A particle in a wavy disc with the harmonics 1, 2 and 6

A hard wall follows (0.8ρ cos t, ρ sin t), with ρ = 1 + 0.15 cos t + 0.1 cos 2t + 0.05 cos 6t. Bound the lowest eigenvalue λ of the continuum −∇² inside.

Bounds, including those on the sums u and v, are rounded outwards (lower ones down, upper ones up). Percentages come from the printed bounds.

The area is 0.814π, so Faber–Krahn gives λ ≥ 7.104. In polar coordinates, these two sums solve −∇²ψ = k²ψ exactly, for k = 2.61 and 2.76:

u = J₀(2.61r) + 0.37 J₁(2.61r) cos θ − 0.04 J₂(2.61r) cos 2θ − 0.07 J₃(2.61r) cos 3θ + 0.46 J₄(2.61r) cos 4θ − 0.97 J₅(2.61r) cos 5θ + 15 J₆(2.61r) cos 6θ
v = J₀(2.76r) + 0.36 J₁(2.76r) cos θ + 0.05 J₂(2.76r) cos 2θ − 0.12 J₃(2.76r) cos 3θ + 0.25 J₄(2.76r) cos 4θ − 1.4 J₅(2.76r) cos 5θ + 11 J₆(2.76r) cos 6θ

Along the part of the wall that symmetry doesn't repeat, with each term rounded to three decimals and left out if that gives zero:

t | r, θ | u on the wall | v on the wall
0° | 1.040, 0.0° | −0.149 + 0.162 − 0.019 − 0.018 + 0.044 − 0.027 + 0.100 = 0.093 | −0.213 + 0.139 + 0.024 − 0.034 + 0.029 − 0.050 + 0.099 = −0.006
15° | 1.004, 18.5° | −0.106 + 0.163 − 0.015 − 0.009 + 0.011 + 0.001 − 0.030 = 0.015 | −0.173 + 0.143 + 0.019 − 0.018 + 0.007 + 0.002 − 0.029 = −0.049
30° | 0.965, 35.8° | −0.058 + 0.148 − 0.006 + 0.005 − 0.028 + 0.020 − 0.054 = 0.027 | −0.127 + 0.132 + 0.007 + 0.009 − 0.018 + 0.036 − 0.054 = −0.015
45° | 1.002, 51.3° | −0.103 + 0.108 + 0.004 + 0.015 − 0.036 + 0.005 + 0.050 = 0.043 | −0.170 + 0.095 − 0.005 + 0.029 − 0.023 + 0.010 + 0.050 = −0.014
60° | 1.025, 65.2° | −0.132 + 0.070 + 0.012 + 0.017 − 0.007 − 0.021 + 0.079 = 0.018 | −0.197 + 0.060 − 0.016 + 0.032 − 0.004 − 0.039 + 0.078 = −0.086
75° | 0.941, 77.9° | −0.026 + 0.039 + 0.016 + 0.009 + 0.021 − 0.015 − 0.017 = 0.027 | −0.095 + 0.036 − 0.021 + 0.017 + 0.014 − 0.028 − 0.017 = −0.094
90° | 0.850, 90.0° | 0.100 + 0.016 + 0.023 − 0.032 = 0.107 | 0.031 − 0.021 + 0.015 − 0.033 = −0.008
105° | 0.864, 102.1° | 0.080 − 0.042 + 0.015 − 0.007 + 0.016 + 0.010 − 0.011 = 0.061 | 0.011 − 0.039 − 0.020 − 0.014 + 0.010 + 0.019 − 0.011 = −0.044
120° | 0.882, 114.8° | 0.054 − 0.084 + 0.011 − 0.012 − 0.004 + 0.011 + 0.034 = 0.010 | −0.016 − 0.077 − 0.014 − 0.024 − 0.003 + 0.020 + 0.034 = −0.080
135° | 0.809, 128.7° | 0.159 − 0.131 + 0.003 − 0.009 − 0.017 − 0.002 + 0.015 = 0.018 | 0.091 − 0.124 − 0.004 − 0.018 − 0.011 − 0.004 + 0.015 = −0.055
150° | 0.743, 144.2° | 0.258 − 0.174 − 0.004 − 0.003 − 0.011 − 0.006 − 0.012 = 0.048 | 0.194 − 0.167 + 0.006 − 0.005 − 0.007 − 0.011 − 0.013 = −0.003
165° | 0.767, 161.5° | 0.222 − 0.202 − 0.011 + 0.005 + 0.004 − 0.007 = 0.011 | 0.156 − 0.193 + 0.015 + 0.010 + 0.003 − 0.001 − 0.007 = −0.017
180° | 0.800, 180.0° | 0.173 − 0.211 − 0.015 + 0.010 + 0.018 + 0.008 + 0.023 = 0.006 | 0.106 − 0.200 + 0.020 + 0.020 + 0.012 + 0.016 + 0.023 = −0.003

A fine grid with a bound on the second derivative proves u ≥ 0.0033 and v ≤ −0.0023 on the whole wall. As v(0) = 1, a nodal domain of v lies inside, so λ ≤ 2.76² = 7.6176. If u were negative somewhere inside, that nodal domain would have the level 2.61², and so by Faber–Krahn an area of at least 0.8489π. The area 0.814π is too small. So u is positive, and by Barta λ ≥ 2.61² = 6.8121, which falls short of the first bound. Linear programs for the coefficients, which must leave a margin for the gaps in the grid, give:

highest order | lower | upper | gap/upper | time
0 | 5.3 | 10.6 | 50% | 0.1 s
1 | 6.24 | 8.01 | 22% | 0.2 s
2 | 6.34 | 7.87 | 19% | 0.2 s
4 | 6.53 | 7.81 | 16% | 0.3 s
7 | 7.08 | 7.37 | 3.9% | 0.5 s
11 | 7.14 | 7.32 | 2.5% | 0.8 s
17 | 7.202 | 7.255 | 0.73% | 1.3 s

The best lower bound, 7.202, beats Faber–Krahn by 1.4%.